Weighted cluster bounds for the Hubbard model on the tetragonal lattice of chains at n = 1

Spin-½ electrons move on an infinite three-dimensional lattice. The bond vectors, in the lattice basis, are of two types:
  α (chains): (1,0,0), with t = 1
  β (between chains): (0,1,0), (0,0,1), with t = 0.7
Each site has six bonds.

  H = −Σ_bonds t T_ij + Σ_sites (U/2) q_i²,

with T_ij = Σ_σ (c†_iσ c_jσ + h.c.) and q_i = n_i − 1. Here U = 6. There is n = 1 electron per site, and e is the ground-state energy per site. How well do clusters of 2 to 8 sites, and stars, bound e from below?

Bounds are rounded outwards (lower ones down, upper ones up), and levels are rounded down unless marked “about”. Gaps and percentages come from the printed numbers.

Single bonds. Sharing each site's terms equally among its bonds writes H as a sum of two-site operators h.
  α, 1 per cell: h = −T_12 + 0.5(q_1² + q_2²). Its covalent and even ionic singlets form [[0, −2], [−2, 1]]. With N = 0 to 4 electrons the lowest levels are 1, −0.5, 0.5 − 0.5√17 ≥ −1.5616, −0.5 and 1.
  β, 2 per cell: h = −0.7 T_12 + 0.5(q_1² + q_2²). Its covalent and even ionic singlets form [[0, −1.4], [−1.4, 1]]. The levels are 1, −0.2, 0.5 − 0.1√221 ≥ −0.9867, −0.2 and 1.
The minima add, so e ≥ −1.5616 + 2 × (−0.9867) = −3.5350.

Stars. Give each site its own terms and half of each of its bonds. Its neighbours then enter through a single orbital 2, with hopping ½√(Σt²).
  Σt² = 2 × 1² + 4 × 0.7², so h = −√0.99 T_12 + 3 q_1², with lowest levels 3, −0.3, 1.5 − 0.3√69 ≥ −0.9920, −0.3 and 3 for N = 0 to 4.
So e ≥ −0.9920.

Upper bounds come from trial states. Uncorrelated sites, filled at random so as to minimize just the on-site terms, have energy 0. A Hartree–Fock state in a doubled cell (local spins up to 0.41, hardly any net spin) gives e ≤ −0.5823. Separate rods holding 2/3 of the bonds, in matrix-product states of bond dimension 50, give e ≤ −0.4813. A gap is the distance from a lower bound to −0.5823, relative to the energy 0.5823 gained over the uncorrelated sites.

Anderson's clusters. Averaging a ground state over the lattice's symmetries keeps its energy and gives equivalent terms equal means. So if a cluster operator h has the same total coefficient, for each type of term, as one cell of H, then e = ⟨h⟩, which is at least the lowest level λ of h over all sectors of particle number and Sᶻ. Particle–hole symmetry makes a chemical potential unnecessary. A cluster's means refer to the lowest state of h, or to a mixture if there are several. The table gives the lower bound on e when each total is shared equally, and when the shares are optimized. Sites are named by position, so 100 is the site at (1,0,0).
row | sites | shape | bonds | largest sector | equal weights | optimized | gap | seconds
(a) | 000 001 100 | path | 1α 1β | 9 | −2.4150 | −2.2346 | 284% | <0.1
(b) | 000 001 100 101 | 4-ring | 2α 2β | 36 | −1.7384 | −1.7384 | 199% | <0.1
(c) | 010 100 110 210 | star | 2α 1β | 36 | −2.3783 | −1.9581 | 236% | <0.1
(d) | 000 001 100 101 200 | 4-ring, one dangling site | 3α 2β | 100 | −1.9525 | −1.7311 | 197% | 0.1
(e) | 011 101 110 111 211 | star | 2α 2β | 100 | −1.7245 | −1.3581 | 133% | 0.1
(f) | 000 001 100 101 200 201 | two 4-rings | 4α 3β | 400 | −1.7169 | −1.7063 | 193% | 0.3
(g) | 011 101 110 111 112 211 | star | 2α 3β | 400 | −1.5337 | −1.1198 | 92% | 0.4
(h) | 000 001 010 011 100 101 110 | three 4-rings | 3α 6β | 1225 | −1.4176 | −1.2918 | 122% | 1
(i) | 011 101 110 111 112 121 211 | star | 2α 4β | 1225 | −1.4554 | −0.9920 | 70% | 2
(j) | 000 001 010 011 100 101 110 111 | six 4-rings | 4α 8β | 4900 | −1.2581 | −1.2581 | 116% | 2
(k) | 011 012 101 110 111 112 121 211 | 4-ring, four dangling sites | 3α 5β | 4900 | −1.4418 | −0.9911 | 70% | 34
With equal weights (d) and (k) each lose to some smaller cluster. Optimized, (g) with 6 sites beats every equal-weight row. At equal size, optimized (e) beats (d), (g) beats (f), (i) beats (h) and (k) beats (j) despite having fewer bonds.

Number the sites as listed, from 1. Row (a) has bonds α 13, β 12. Its optimized weights round to
  h = −T_13 − 1.4 T_12 + 2.52 q_1² + 0.59 q_2² − 0.11 q_3².
With 0, 1, 2, … electrons the lowest levels are about 3.00, −0.48, −2.235, −2.234, −2.235, −0.48, 3.00. The proved minimum gives e ≥ −2.2351. A separate certificate, not shown, has less rounded coefficients, and its own minimum over all particle numbers gives −2.2346.

Row (e) has bonds α 14 45, β 24 34. Its optimized weights round to
  h = −(T_14 + T_45)/2 − 1.4(T_24 + T_34)/2 + 0.05(q_2² + q_3²)/2 + 2.95 q_4².
The levels are about 3.00, −0.39, −1.336, −1.352, −1.358, −1.358, −1.358, −1.352, −1.336, −0.39, 3.00. The proved minimum gives e ≥ −1.3581.

Row (g) has bonds α 14 46, β 24 34 45. Its optimized weights round to
  h = −(T_14 + T_46)/2 − 1.4(T_24 + T_34 + T_45)/3 + 3 q_4².
The levels are about 3.00, −0.34, −1.120, −1.120, −1.120, −1.120, −1.120, −1.120, −1.120, −1.120, −1.120, −0.34, 3.00. The proved minimum gives e ≥ −1.1198.

Row (i) has bonds α 14 47, β 24 34 45 46. In its certificate, h is the sum over rows of the coefficient times the average of the operators.
operators | equal share | mean at equal shares (uncertified) | optimized coefficient, rounded
q_i², total 3:
  q_1², q_7² | 2/7 | 0.17 | 0.01
  q_2², q_3², q_5², q_6² | 4/7 | 0.08 | 0
  q_4² | 1/7 | 0.41 | 2.99
The terms that leave no choice add −(T_14 + T_47)/2 − 1.4(T_24 + T_34 + T_45 + T_46)/4.
The levels are about 3.00, −0.29, −0.986, −0.990, −0.992, −0.992, −0.992, −0.992, −0.992, −0.992, −0.992, −0.990, −0.986, −0.29, 3.00. The proved minimum gives e ≥ −0.9920. Equal weights let ⟨q_4²⟩ exceed ⟨q_2²⟩ by 0.33, and the optimum brings both to about 0.20.

Reweighting (i) gains 0.4634, or 53% of its gap at equal weights.

The gap 0.4097 of (i) splits among the terms of H by the difference of their uncertified means:
term | coefficient per site | mean in the bound | in the best trial state | part of the gap
T_ij on α bonds | −1 | 0.8020 | 0.5435 | 0.259
T_ij on β bonds | −1.4 | 0.5636 | 0.3612 | 0.283
q_i² | 3 | 0.1997 | 0.1556 | −0.132

Result: −0.9911 ≤ e ≤ −0.5823, a gap of 70%. The lower bound comes from row (k), by a separate certificate that is not shown.